Shooting with a truncated series for a quadratic-plus-quartic potential on the line

(a) A particle on the line has H = −d²/dx² + V with V = x⁴ − 2x² (ħ²/2m = 1). E₀ is its lowest energy. Enclose E₀ with a few terms of a Taylor series.
(b) As in (a), with V = 2x⁴ − 2x².

Bounds are rounded outwards (lower ones down, upper ones up). Gaps and percentages come from the rounded numbers as printed.

(a) The ground state has no node, so work among even states. By symmetry all formulas are written for x > 0.

Solve (H − E)Pφ = 0 by a series P = Σcₙxⁿ with c₀ = 1, and cut it off, leaving (H − E)Pφ = Rφ. If P > 0 and R ≥ 0, Barta's inequality gives E₀ ≥ E. If R ≤ 0 up to a first zero of P, then Pφ cut off there is a trial state, and E₀ ≤ E.

With E = 0 and φ = e^(−x²/2), n(n − 1)cₙ = (2n − 3)cₙ₋₂ − 3cₙ₋₄ + cₙ₋₆. So c₂ = 1/2, c₄ = (5/2 − 3)/12 = −1/24, c₆ = (−3/8 − 3/2 + 1)/30 = −7/240 and c₈ = (−91/240 + 1/8 + 1/2)/56 = 59/13440. Stopping there,
  P = 59x⁸/13440 − 7x⁶/240 − x⁴/24 + x²/2 + 1 = (x² − 6)²(59x⁴/13440 + 5x²/216 + 1/36) + 11x⁶/30240 + 169x⁴/3360 > 0
  R = 59x¹²/13440 − 569x¹⁰/13440 + 1619x⁸/13440 = (59/13440)x⁸(x² − 5)² + x¹⁰/640 + 3x⁸/280 ≥ 0
so E₀ ≥ 0.

With E = 1/3 and φ = e^(−x²/2), n(n − 1)cₙ = (2n − 10/3)cₙ₋₂ − 3cₙ₋₄ + cₙ₋₆. So c₂ = (2/3)/2 = 1/3 and c₄ = (14/9 − 3)/12 = −13/108. Stopping there,
  P(3) = 1 + 3 − 39/4 < 0
  −R = 13x⁸/108 − 25x⁶/36 + 169x⁴/162 = (13/108)x⁴(x² − 75/26)² + 701x⁴/16848 ≥ 0 up to x = 3
so E₀ ≤ 1/3 < 0.34.

So 0.00 ≤ E₀ ≤ 0.34, a gap of 30% of the zero-point energy (1.14). Numerically (uncertified) E₀ ≈ 0.138. On the same scale the lower bound misses it by 12%, and the upper by 18%.

(b) With E = 1/2 and φ = e^(−x²/4), n(n − 1)cₙ = (n − 2)cₙ₋₂ − (9/4)cₙ₋₄ + 2cₙ₋₆. So c₂ = 0/2 = 0, c₄ = (−9/4)/12 = −3/16 and c₆ = (−3/4 + 2)/30 = 1/24. Stopping there,
  P = x⁶/24 − 3x⁴/16 + 1 = (x² − 3)²(x²/24 + 1/16) + 7/16 > 0
  R = x¹⁰/12 − 15x⁸/32 + 43x⁶/64 = (1/12)x⁶(x² − 45/16)² + 13x⁶/1024 ≥ 0
so E₀ ≥ 1/2 = 0.5.

With E = 1 and φ = e^(−3x²/4), n(n − 1)cₙ = (3n − 11/2)cₙ₋₂ − (17/4)cₙ₋₄ + 2cₙ₋₆. So c₂ = (1/2)/2 = 1/4 and c₄ = (13/8 − 17/4)/12 = −7/32. Stopping there,
  P(2) = 1 + 1 − 7/2 < 0
  −R = 7x⁸/16 − 183x⁶/128 + 115x⁴/64 = (7/16)x⁴(x² − 183/112)² + 18031x⁴/28672 ≥ 0 up to x = 2
so E₀ ≤ 1.

So 0.50 ≤ E₀ ≤ 1.00, a gap of 42% of the zero-point energy (1.18). Numerically (uncertified) E₀ ≈ 0.676. On the same scale the lower bound misses it by 15%, and the upper by 27%.